A moment bootstrap for the t–J model on a branched chain with five sites per cell at n = 7/10

Spin-½ electrons move on an infinite one-dimensional lattice with sites A, B, C, D and E in each cell, and the operators c are projected so that no site is doubly occupied. Each cell's bonds, with the far end's cell offset in brackets, are of four types:
  α: A–D
  β: B–C, C–E
  γ: C–D
  δ: B–E(1)
Coordination numbers are 1 for A, 2 for B, D and E, and 3 for C.

  H = Σ_bonds [−t T_ij + J(S_i·S_j − (1/4) n_i n_j)],

with T_ij = Σ_σ (c†_iσ c_jσ + h.c.), n_i = n_i↑ + n_i↓ and S_i the spin at i. Here t = 1 and J = 1.5. There are n = 7/10 electrons per site, or 7/2 per cell, and e is the ground-state energy per site. Which families of operators raise the lower bound on e most?

Bounds on e are rounded outwards (lower ones down, upper ones up). Gaps and percentages come from the rounded bounds.

For any operators O_a, the matrix ⟨O_a† O_b⟩ is positive semidefinite. The expectation values (moments) of a ground state averaged over the symmetries of H obey this. So the least energy of all symmetric moments that do, and that have the given density, is a lower bound, which a sum of squares certifies. Sites are named by position, so B1 is site B of cell 1. The equations of motion
  [c↑(A0), H] = −c↑(D0) − 0.375 n(D0) c↑(A0) + 0.75(S(D0)·σ c(A0))↑ + 0.5 n(A0) c↑(D0) − (S(A0)·σ c(D0))↑,
  [c↑(B0), H] = −[c↑(C0) + c↑(E1)] − 0.375 [n(C0) + n(E1)] c↑(B0) + 0.75([S(C0) + S(E1)]·σ c(B0))↑ + 0.5 n(B0) [c↑(C0) + c↑(E1)] − (S(B0)·σ [c(C0) + c(E1)])↑,
  [c↑(C0), H] = −[c↑(B0) + c↑(D0) + c↑(E0)] − 0.375 [n(B0) + n(D0) + n(E0)] c↑(C0) + 0.75([S(B0) + S(D0) + S(E0)]·σ c(C0))↑ + 0.5 n(C0) [c↑(B0) + c↑(D0) + c↑(E0)] − (S(C0)·σ [c(B0) + c(D0) + c(E0)])↑
suggest which O to try, with σ the Pauli matrices.

Positive density matrices on single bonds, kept throughout, give e ≥ −1.2331. At that optimum the amplitudes g = ⟨c†_i↑ c_j↑⟩ around site C have Σg² = 2 × 0.082² + 0.112² ≈ 0.026, within Pauli's limit ⟨n↑⟩(1 − ⟨n↑⟩) = 0.420 × 0.580 ≈ 0.244. Operators are taken from windows: those of radius 0 to 4, counted in bonds, around the site D0 hold 1, 3, 5, 7 and 9 sites. Taking as O every c_i and c†_i in the largest window gains nothing at this precision. That optimum has Σg² = 2 × 0.082² + 0.112² ≈ 0.026. The site is empty, spin up or spin down with probabilities 0.160, 0.420 and 0.420, and Cauchy–Schwarz limits Σg² to 0.160 × 0.420 ≈ 0.067.

Upper bounds come from trial states. Uncorrelated sites, filled at random, have energy −0.18375. A Fermi sea with one fixed spin direction on each site in a doubled cell (a net spin of 0.05 per site, densities that differ by up to 0.66 on equivalent sites) gives e ≤ −0.6896. Matrix-product states of bond dimension 16, 40 and 100 give e ≤ −0.9463, −0.9505 and −0.9513. A gap is the distance from a lower bound to −0.9513, relative to the energy −0.18375 + 0.9513 ≈ 0.7676 gained over the uncorrelated sites.

Each round now tries every remaining family and keeps the best. One-site operators fill the window of radius 4, and the others that of radius 3, which has 6 bonds. Here a pair i, j is a bond; a triple i, j, k is any three connected sites; l is two bonds from i; ñ_i = n_i − 2/3. Adjoints and all spin components are included. The 4-site ρ is the density matrix of the sites A0 B0 C0 D0 and B0 C0 E0 E1. A ground state also has ⟨[H, O]⟩ = 0, which is tried for number-conserving O of low degree whose equation needs no new moments. Each entry is the rise of the rounded lower bound, in percent of the distance 0.2818 from −1.2331 to the upper bound, and 0 stands for anything under 0.05.
family | new moments at first | round 1 | round 2 | round 3 | round 4 | round 5 | round 6
{n_i, S_i, c†_i c_j} | 100 | 10.1 | 0.1 | 0 | 0 | 0 | 0
c_i c_j | 18 | 0.1 | 0 | 0 | 0 | 0 | 0
ñ_i c_j | 66 | 2.7 | 4.4 | 2.7 | 1.6 | 1.5 | kept
S_i c_j | 89 | 71.6 | kept | kept | kept | kept | kept
ñ_i ñ_j | 13 | 0 | 0 | 0 | 0 | 0 | 0
c†_i c_j c_k | 238 | 1.2 | 8.6 | 3.7 | kept | kept | kept
ñ_i ñ_j c_k | 154 | 0.9 | 0.1 | 0.1 | 0.4 | 0.3 | 0.3
c_i c_j c_k | 90 | 0 | 0 | 0 | 0.6 | 0.1 | 0.1
ñ_i c_l | 68 | 0 | 0.2 | 0.1 | 0.2 | 0.2 | 0.2
S_i c_l | 95 | 0 | 8.9 | 3.6 | 1.7 | kept | kept
S_i S_l | 28 | 0 | 0 | 0 | 0 | 0 | 0
4-site ρ | 181 | 64.5 | 11.5 | kept | kept | kept | kept
⟨[H, O]⟩ = 0 | 0 | no equations | no equations | 0.8 | 0.2 | 0.1 | 0.4
Once S_i c_j is in, the gain from S_i c_l grows from 0% to 8.9%. Once S_i c_j is in, the gain from c†_i c_j c_k grows from 1.2% to 8.6%. Most of what 4-site ρ offered in round 1 is also supplied by S_i c_j. Most of what {n_i, S_i, c†_i c_j} offered in round 1 is also supplied by S_i c_j.

In the ladder each row adds to those above it. The last columns are some uncertified means at one optimum. Sums and limits use their unrounded values.
added | moments | largest matrix | seconds for this solve alone | lower bound | gap | T_ij on α | S_i·S_j on α | S_i·S_j on β | S_i·S_j on γ | S_i·S_j on δ | Σg² | its Cauchy–Schwarz limit
bonds only | 16 | 2 | <0.1 | −1.2331 | 37% | 0.930 | 0.000 | −0.503 | −0.393 | −0.495 | 0.026 | 0.067
c_i | 31 | 9 | <0.1 | −1.2331 | 37% | 0.930 | 0.000 | −0.503 | −0.393 | −0.495 | 0.026 | 0.067
S_i c_j | 120 | 21 | <0.1 | −1.0313 | 10% | 0.732 | −0.160 | −0.259 | −0.265 | −0.349 | 0.028 | 0.088
4-site ρ | 254 | 21 | 0.1 | −0.9989 | 6.2% | 0.760 | −0.124 | −0.249 | −0.254 | −0.337 | 0.025 | 0.081
c†_i c_j c_k | 501 | 57 | 0.6 | −0.9884 | 4.8% | 0.730 | −0.131 | −0.246 | −0.201 | −0.338 | 0.028 | 0.089
S_i c_l | 633 | 69 | 0.8 | −0.9835 | 4.2% | 0.736 | −0.141 | −0.236 | −0.202 | −0.334 | 0.027 | 0.091
ñ_i c_j | 757 | 81 | 1 | −0.9794 | 3.7% | 0.725 | −0.149 | −0.229 | −0.198 | −0.327 | 0.028 | 0.091
⟨[H, O]⟩ = 0 | 757 | 81 | 1 | −0.9784 | 3.5% | 0.735 | −0.148 | −0.226 | −0.200 | −0.332 | 0.027 | 0.092
all the others at once | 1062 | 111 | 3 | −0.9771 | 3.4% | 0.736 | −0.147 | −0.225 | −0.199 | −0.331 | 0.027 | 0.092
A spin with three neighbours has Σ_j S_i·S_j ≥ −1.25. In the row 'c_i', site C holds a spin with probability 0.840, which allows −1.050, yet the sum is −1.398. The later rows respect this to 0.01 at that site.

From the bound −0.9784 after round 6, leaving out S_i c_j costs 0.0275; c_i costs 0.0143; ñ_i c_j costs 0.0049; c†_i c_j c_k costs 0.0043; S_i c_l costs 0.0040; 4-site ρ costs 0.0015; ⟨[H, O]⟩ = 0 costs 0.0010.

The gap 0.0258 of the best bound splits among the terms of H by the difference of their uncertified means:
term | coefficient per site | mean in the bound | in the best trial state | part of the gap
T_ij on α bonds | −0.2 | 0.7360 | 0.6834 | 0.0105
S_i·S_j on α bonds | 0.3 | −0.1475 | −0.1789 | −0.0094
n_i n_j on α bonds | −0.075 | 0.2299 | 0.2677 | −0.0028
T_ij on β bonds | −0.4 | 0.3737 | 0.3684 | 0.0021
S_i·S_j on β bonds | 0.6 | −0.2254 | −0.1824 | 0.0258
n_i n_j on β bonds | −0.15 | 0.5476 | 0.5323 | 0.0023
T_ij on γ bonds | −0.2 | 0.3873 | 0.4143 | −0.0054
S_i·S_j on γ bonds | 0.3 | −0.1994 | −0.2096 | −0.0031
n_i n_j on γ bonds | −0.075 | 0.4806 | 0.4727 | 0.0006
T_ij on δ bonds | −0.2 | 0.4436 | 0.4189 | 0.0049
S_i·S_j on δ bonds | 0.3 | −0.3309 | −0.3287 | 0.0007
n_i n_j on δ bonds | −0.075 | 0.5356 | 0.5429 | −0.0005
These approximate parts add up to 0.0257.

Result: −0.9771 ≤ e ≤ −0.9513, a gap of 3.4%. The best mean-field energy found, −0.6896, is too high by 0.2617 to 0.2875.